Three charges in a plane: bounding the mean distance between particles 1 and 2 from both sides by a moment bootstrap

Particles 1 and 2 move in the xy plane with masses 1 and 0.25 and charges −1 and −2, around a fixed particle 3 of charge 4. The distances of 1 and 2 from 3 are a and b, and from each other u. Throughout, ∇² stands for Σ∇ᵢ²/mᵢ and ∇f·∇g for Σ∇ᵢf·∇ᵢg/mᵢ, summed over the moving particles. E is the ground-state energy. In units with ħ = 1, in which the Coulomb energy of unit charges at unit distance is 1,
  H = −∇²/2 + V, with V = −4/a − 8/b + 2/u.
Take it as known from a trial state that E ≤ −52.689. The trial state's other means are not bounds, however. The task is to bound the mean distance between particles 1 and 2 in the exact state, without a basis set.

The configurations are |a − b| ≤ u ≤ a + b. The cosines of the triangle's angles at 1, 2 and 3 are c₁ = (a² + u² − b²)/(2au), c₂ = (b² + u² − a²)/(2bu) and c = (a² + b² − u²)/(2ab). The lowest state is unique and has no nodes, so it is a function of a, b and u. With Δ = ∇²,
  |∇a|² = 1, |∇b|² = 4, |∇u|² = 5, ∇a·∇b = 0, ∇a·∇u = c₁, ∇b·∇u = 4c₂, Δa = 1/a, Δb = 4/b, Δu = 5/u.
The quantity to bound is the mean of O = u. In the trial state, which comes from a large variational calculation, this mean is about 0.34 (computed).

Let ψ be the lowest state, ⟨X⟩ the mean of X with weight |ψ|², and g = ∇ ln ψ. For any function f, ⟨f(H − E)⟩ = 0, which after integrating by parts reads
  ⟨f|g|²/2 + f(V − E) − Δf/4⟩ = 0.
For any vector field Y, integrating by parts gives
  ⟨Y·g + div Y/2⟩ = 0,
where div(h∇v) = ∇h·∇v + hΔv. Here Y and ∇f must stay bounded near the charges, have no jumps, and grow at most like a power, so that no boundary term is left. The bootstrap keeps a few of these identities, forgets that they come from a wave function, and allows any probability distribution of the configuration and of g that satisfies them. The bound is the most extreme mean of any allowed distribution. An identity that this distribution already satisfies can't improve it alone. One that it violates may not either, if other distributions tie with it. To prove a bound, add the identities with multipliers, so that f and Y become sums, and κ multiplies the virial theorem, ⟨|g|²/2 − V′/2⟩ = 0, where V′ is the derivative of V with respect to a dilation, which multiplies each term by its degree in length. Completing the square in g gives
  ⟨f(V − E) − κV′/2 − Δf/4 + div Y/2 − |Y|²/(2(f + κ))⟩ ≤ 0, provided that f ≥ 0 and f + κ ≥ 0.
As f ≥ 0, this stays true with E raised to −52.689. Call the function in these brackets U. Then if O + U ≥ C everywhere, ⟨O⟩ ≥ C, and if O − U ≤ C everywhere, ⟨O⟩ ≤ C. “Proved” means that this was verified rigorously for all configurations by Bernstein subdivision. Proved bounds are rounded outwards. Limits are for ε → 0⁺, and a vanishing probability can still add to a mean that is large there. The distributions are rounded, so they meet even the kept identities only to within about 3% of their terms.

Each round scans a list of 27 simple identities (26 for the upper bound) for single additions, taking each f with its matching Y. It also looks for groups, by adding all the identities up to some degree and, if they gain, dropping the least useful in turn. It sets aside additions that gain too little, are numerically doubtful, or would bring more than 8 new identities or 18 in all. Of the rest it keeps the one with the largest estimate of ln(old gap/new gap)/(n + 1), even if another has a better bound. Here n is the number of identities added, and the gap is to the trial state's mean of O. Any other additions shown are picked afterwards, and only if their bounds are worse and don't nearly tie. The tests on the distributions also come afterwards, and play no part in the choice.

First the lower bound. Start with (1), (2) and (3):
  (1) f = 1: ⟨|g|²⟩/2 − 4⟨1/a⟩ − 8⟨1/b⟩ + 2⟨1/u⟩ − E = 0.
  (2) Y = ∇a: ⟨∇a·g⟩ + ⟨1/a⟩/2 = 0.
  (3) Y = ∇b: ⟨∇b·g⟩ + 2⟨1/b⟩ = 0.
With f = 0.015 and Y = 0.12∇a + 0.06∇b, ⟨O⟩ ≥ 0.176 is proved.
The allowed distribution with the smallest ⟨O⟩ is about this one (computed), which no wave function has:
  probability 0.74 at a = 0.05, b = 0.177, u = 0.177 (82° apart as seen from 3), with g = −8∇a − 4∇b
  probability 0.26 at a = 0.2, b = 0.4, u = 0.2 (in line on the same side of 3), with g = −8∇a − 4∇b
  probability 3.1ε at a = 0.2 + ε, b = ε, u = 0.2 (particle 2 at 3, in line on the same side of 3), with g = −8∇a − 4∇b

Round 1. Some of the candidate identities, tested on this distribution with E = −52.689:
  (4) The virial theorem, from ⟨[H, G]⟩ = 0 for the generator G of dilations: ⟨|g|²⟩/2 − 2⟨1/a⟩ − 4⟨1/b⟩ + ⟨1/u⟩ = 0.
    Here the left side is 64.0 − 32.2 − 31.7 + 5.5 ≈ 5.6.
  (5) Y = ∇u: ⟨∇u·g⟩ + 5⟨1/u⟩/2 = 0.
    Here the left side is −14.3 + 13.7 ≈ −0.6.
  (6) Y = u∇u: ⟨u∇u·g⟩ + 5 = 0.
    Here the left side is −2.58 + 5.00 ≈ 2.42.
  (7) f = b: ⟨b|g|²⟩/2 − ⟨1/b⟩ − 8 − 4⟨b/a⟩ + 2⟨b/u⟩ − E⟨b⟩ = 0.
    Here the left side is 15.0 − 7.9 − 8.0 − 12.6 + 2.5 + 12.4 ≈ 1.4.
  (8) Y = b∇a: ⟨b∇a·g⟩ + ⟨b/a⟩/2 = 0.
    Here the left side is −1.88 + 1.57 ≈ −0.31.
  (9) Y = b∇b: ⟨b∇b·g⟩ + 4 = 0.
    Here the left side is −3.76 + 4.00 ≈ 0.24.
  (10) f = au: ⟨au|g|²⟩/2 − 5⟨a/u⟩/4 − ⟨u/a⟩/4 + 2⟨a⟩ − 8⟨au/b⟩ − 4⟨u⟩ − ⟨c₁⟩/2 − E⟨au⟩ = 0.
    Here the left side is 1.08 − 0.59 − 0.72 + 0.18 − 1.50 − 0.73 + 0.08 + 0.89 ≈ −1.31.
  (11) Y = au∇b: ⟨au∇b·g⟩ + 2⟨au/b⟩ + 2⟨ac₂⟩ = 0.
    Here the left side is −0.271 + 0.374 + 0.175 ≈ 0.278.
  (12) f = a²: ⟨a²|g|²⟩/2 − 1 − 8⟨a²/b⟩ + 2⟨a²/u⟩ − 4⟨a⟩ − E⟨a²⟩ = 0.
    Here the left side is 0.78 − 1.00 − 1.28 + 0.12 − 0.36 + 0.65 ≈ −1.09.
  (13) Y = a²∇a: ⟨a²∇a·g⟩ + 3⟨a⟩/2 = 0.
    Here the left side is −0.098 + 0.134 ≈ 0.036.
  (14) Y = a²∇b: ⟨a²∇b·g⟩ + 2⟨a²/b⟩ = 0.
    Here the left side is −0.196 + 0.321 ≈ 0.125.
Adding identities to those kept so far would give (computed):
  (4): ⟨O⟩ ≥ 0.186
  (4), (5), (6), (7), (8), (9), (10) and (11): ⟨O⟩ ≥ 0.247
  (5): no gain (meaning under about 1% of what is left to gain)
  (12), (13) and (14): no gain
Keep (4), (5), (6), (7), (8), (9), (10) and (11). Leaving one of them out would give, for example (computed):
  (5), (6), (7), (8), (9), (10) and (11) alone: ⟨O⟩ ≥ 0.227
  (4), (5), (6), (7), (8), (10) and (11) alone: ⟨O⟩ ≥ 0.230
With f = 0.012 + 0.0087b + 0.0005au, Y = (0.116 + 0.07b)∇a + (0.063 + 0.03b + 0.002au)∇b + (0.031u − 0.005)∇u and κ = 0.005, ⟨O⟩ ≥ 0.245 is proved.
One more round was tried, but did not end in a better proved bound.

Now the upper bound. Start with (1), (2) and (3).
No bound is found with these alone, so the search first adds (7), (8), (15), (16), (17), (18) and (19):
  (15) f = u: ⟨u|g|²⟩/2 − 5⟨1/u⟩/4 + 2 − 4⟨u/a⟩ − 8⟨u/b⟩ − E⟨u⟩ = 0.
  (16) Y = u∇a: ⟨u∇a·g⟩ + ⟨u/a⟩/2 + ⟨c₁⟩/2 = 0.
  (17) Y = u∇b: ⟨u∇b·g⟩ + 2⟨u/b⟩ + 2⟨c₂⟩ = 0.
  (18) f = a: ⟨a|g|²⟩/2 − ⟨1/a⟩/4 − 4 − 8⟨a/b⟩ + 2⟨a/u⟩ − E⟨a⟩ = 0.
  (19) Y = a∇b: ⟨a∇b·g⟩ + 2⟨a/b⟩ = 0.
With f = 0.0264 + 0.022a + 0.0208b + 0.03924u and Y = (0.226 + 0.3b + 0.1804u)∇a + (0.12 + 0.16a + 0.085u)∇b, ⟨O⟩ ≤ 0.471 is proved.

Round 1. Some of the candidate identities:
  (20) f = b²: ⟨b²|g|²⟩/2 − 4 − 4⟨b²/a⟩ + 2⟨b²/u⟩ − 8⟨b⟩ − E⟨b²⟩ = 0.
  (21) Y = b²∇a: ⟨b²∇a·g⟩ + ⟨b²/a⟩/2 = 0.
  (22) Y = a∇u: ⟨a∇u·g⟩ + 5⟨a/u⟩/2 + ⟨c₁⟩/2 = 0.
  (23) Y = b²∇b: ⟨b²∇b·g⟩ + 6⟨b⟩ = 0.
Adding identities to those kept so far would give (computed):
  (9): no gain
  (22): no gain
  (5): ⟨O⟩ ≤ 0.464
  (20), (21) and (23): ⟨O⟩ ≤ 0.415
  (6): no gain
Keep (20), (21) and (23). Leaving one of them out would give, for example (computed):
  (20) and (21) alone: ⟨O⟩ ≤ 0.423
With f = 0.02096 + 0.021a − 0.002b + 0.0335u + 0.049b² and Y = (0.187 + 0.12b + 0.117u + 0.4b²)∇a + (0.083 + 0.143a + 0.075u + 0.15b²)∇b, ⟨O⟩ ≤ 0.42 is proved.

Round 2. Some of the candidate identities:
  (24) Y = a∇a: ⟨a∇a·g⟩ + 1 = 0.
Adding identities to those kept so far would give (computed):
  (4): ⟨O⟩ ≤ 0.411
  (24): ⟨O⟩ ≤ 0.414
  (12), (13) and (14): ⟨O⟩ ≤ 0.372
Keep (12), (13) and (14). Leaving one of them out would give, for example (computed):
  (12) and (14) alone: ⟨O⟩ ≤ 0.374
With f = 0.01731 + 0.0001a − 0.0025b + 0.02765u + 0.075a² + 0.0512b² and Y = (0.1387 + 0.086b + 0.1147u + 0.47a² + 0.41b²)∇a + (0.068 + 0.054a + 0.057u + 0.3a² + 0.16b²)∇b, ⟨O⟩ ≤ 0.374 is proved.

Round 3. Adding identities to those kept so far would give (computed):
  (4): ⟨O⟩ ≤ 0.3715
  (5): ⟨O⟩ ≤ 0.3661
Keep (5). With f = 0.01631 − 0.005a − 0.0095b + 0.01158u + 0.1a² + 0.0716b² and Y = (0.12804 + 0.018b − 0.0015u + 0.64a² + 0.573b²)∇a + (0.0605 + 0.027a − 0.0006u + 0.4a² + 0.23b²)∇b − 0.007∇u, ⟨O⟩ ≤ 0.368 is proved.
One more round was tried, but did not end in a better proved bound.

Together, 0.245 ≤ ⟨O⟩ ≤ 0.368.